²¹Ne in the d5/2–s1/2–d3/2 shell model with a Gaussian force, spin 5/2

²¹Ne is modelled as two protons and three neutrons outside an inert ¹⁶O core, in the finite basis of the orbits 0d5/2, 1s1/2 and 0d3/2 at ε = 0, 0.9 and 5.1 MeV. They interact only through the force v exp(−r₁₂²/b²), for oscillator orbitals of length b, with v = −36, −24, 12 and 60 MeV in triplet-even, singlet-even, triplet-odd and singlet-odd states. Bound E, the lowest of the 400 levels with spin I = 5/2.

Bounds are rounded outwards (lower ones down, upper ones up). Gaps come from the printed numbers, and each set of other percentages is rounded to sum to 100%, counting any unlisted rest.

Diagonal elements of the interaction V, in MeV:
d5/2–d5/2, J = 0…5: −1.64, 0.65, −0.30, −0.67, −0.03, −2.82
d5/2–s1/2, J = 2, 3: 0.56, −2.78 (T = 0) and −0.89, 0.56 (T = 1)
d5/2–d3/2, J = 1…4: −3.46, −2.22, −0.22, −2.82 (T = 0) and 0.86, 0.18, 0.43, −1.42 (T = 1)
s1/2–s1/2, J = 0, 1: −1.95, −2.93
s1/2–d3/2, J = 1, 2: −2.78, −0.56 (T = 0) and 0.56, −0.41 (T = 1)
d3/2–d3/2, J = 0…3: −0.81, −0.10, −0.09, −2.02
Between J = 0 pairs in d5/2, s1/2, d3/2, V ≈ [−1.64, −0.64, −2.04; −0.64, −1.95, −0.52; −2.04, −0.52, −0.81].

Average over all determinants of protons (d5/2)², neutrons (d5/2)³. Pair counts times means of the unrounded V, isospin 0 then 1, are 3.5·(−1.608) + 6.5·(−0.229) for d5/2–d5/2. With Σε = 0, this centroid, taken without regard to spin, is −7.12.

H is the sum over 10 pairs of V + (ε₁ + ε₂)/4, whose lowest eigenvalues, with their (J, T), are at least −4.693 (1, 0), −3.506 (3, 0), −3.027 (0, 1) and −2.823 (5, 0). So E ≥ 10·(−4.693) ≥ −46.93. By Sasaki's bound one pair state holds at most (5 − 1)/2 = 2 pairs, so filling the multiplets gives E ≥ 6·(−4.693) + 4·(−3.506) ≥ −42.19.

Minimizing ⟨H⟩ over two-body density matrices that obey necessary conditions gives a lower bound. Coupled to good angular momentum, the matrix has 63 entries, with ⟨I²⟩ = 35/4 (which fixes the spin only on average) and ⟨T²⟩ ≥ 3/4. D, Q and G require ⟨O†O⟩ ≥ 0 for O = aa, a†a† and a†a, and T1 and T2 require ⟨O†O + OO†⟩ ≥ 0 for a†a†a† and a†a†a, in blocks labelled by the rank and isospin of O. Where a row's optimum clearly violates a block not yet imposed, one is named.
conditions | blocks, largest size | E ≥ | gap | violated eigenvalue | time
D | 10, 5 | −30.24 | 128% | G(1, 0): −0.89 | 20 ms
DQ | 20, 5 | −30.24 | 128% | G(1, 0): −0.89 | 30 ms
DG | 22, 8 | −21.88 | 46% | T2(5/2, 1/2): −0.10 | 50 ms
DQG | 32, 8 | −21.88 | 46% | T2(5/2, 1/2): −0.10 | 60 ms
+T1 | 45, 22 | −21.88 | 46% | T2(5/2, 1/2): −0.10 | 0.1 s
+T2 | 60, 66 | −20.14 | 29% | – | 0.9 s
From above, diagonalization (1,395 states, 50 ms) gives −17.24. So −20.14 ≤ E ≤ −17.24 MeV, with the lower bound from the +T2 row, whose own certificate isn't printed. Gaps to that upper bound are shares of 10.12 MeV, the trial state's gain below the centroid.

In the trial state, the DQG certificate's squares make up its gap of 4.64 MeV (G 58%, D 42%). Of its 12 G blocks, these matter most. Listed, from unrounded values, are the lowest eigenvalue at the DQ optimum, the MeV lost if the block is dropped, its squares' value in the trial state, and the main transitions in its leading square.
block | eigenvalue | loss | value | transitions
(1, 1) | −0.25 | 0.83 | 1.65 | 45% d3/2→d5/2, 20% d5/2→d5/2, 18% s1/2→s1/2
(1, 0) | −0.89 | 0.82 | 0.11 | 54% d3/2→d5/2, 29% d3/2→d3/2, 10% s1/2→s1/2
(2, 0) | −0.50 | 0.40 | 0.33 | 69% d3/2→s1/2, 11% s1/2→d5/2, 10% s1/2→d3/2
(2, 1) | −0.02 | 0.17 | 0.23 | 40% d3/2→s1/2, 26% d3/2→d5/2, 15% d3/2→d3/2
(3, 0) | −0.41 | 0.14 | 0.33 | 62% d3/2→d5/2, 21% d3/2→d3/2, 14% d5/2→d5/2

The orbits' occupations (uncertified), and the number of pairs in the fullest J = 0 isotriplet:
optimum | d5/2 | s1/2 | d3/2 | pairs
DQ | 3.06 | 1.44 | 0.50 | 6.00
DQG | 3.10 | 1.27 | 0.63 | 0.95
+T1 | 3.10 | 1.27 | 0.63 | 0.95
+T2 | 3.09 | 1.39 | 0.52 | 1.24
diagonalization | 3.12 | 1.45 | 0.43 | 1.11

The lowest level of each of these spins, with the same H, has these two lower bounds and upper bound:
I | DQG | +T2 | E ≤
1/2 | −22.37 | −20.53 | −16.42
3/2 | −22.21 | −20.40 | −17.16
5/2 | −21.88 | −20.14 | −17.24
7/2 | −21.38 | −19.70 | −16.56
9/2 | −20.72 | −18.96 | −15.90
11/2 | −19.86 | −17.87 | −14.87
13/2 | −18.77 | −16.47 | −13.48
These figures can't order I = 1/2, 3/2, 7/2, 9/2 or 11/2 against I = 5/2. Above the I = 5/2 level, I = 13/2 lies at 0.77 to 6.66 MeV.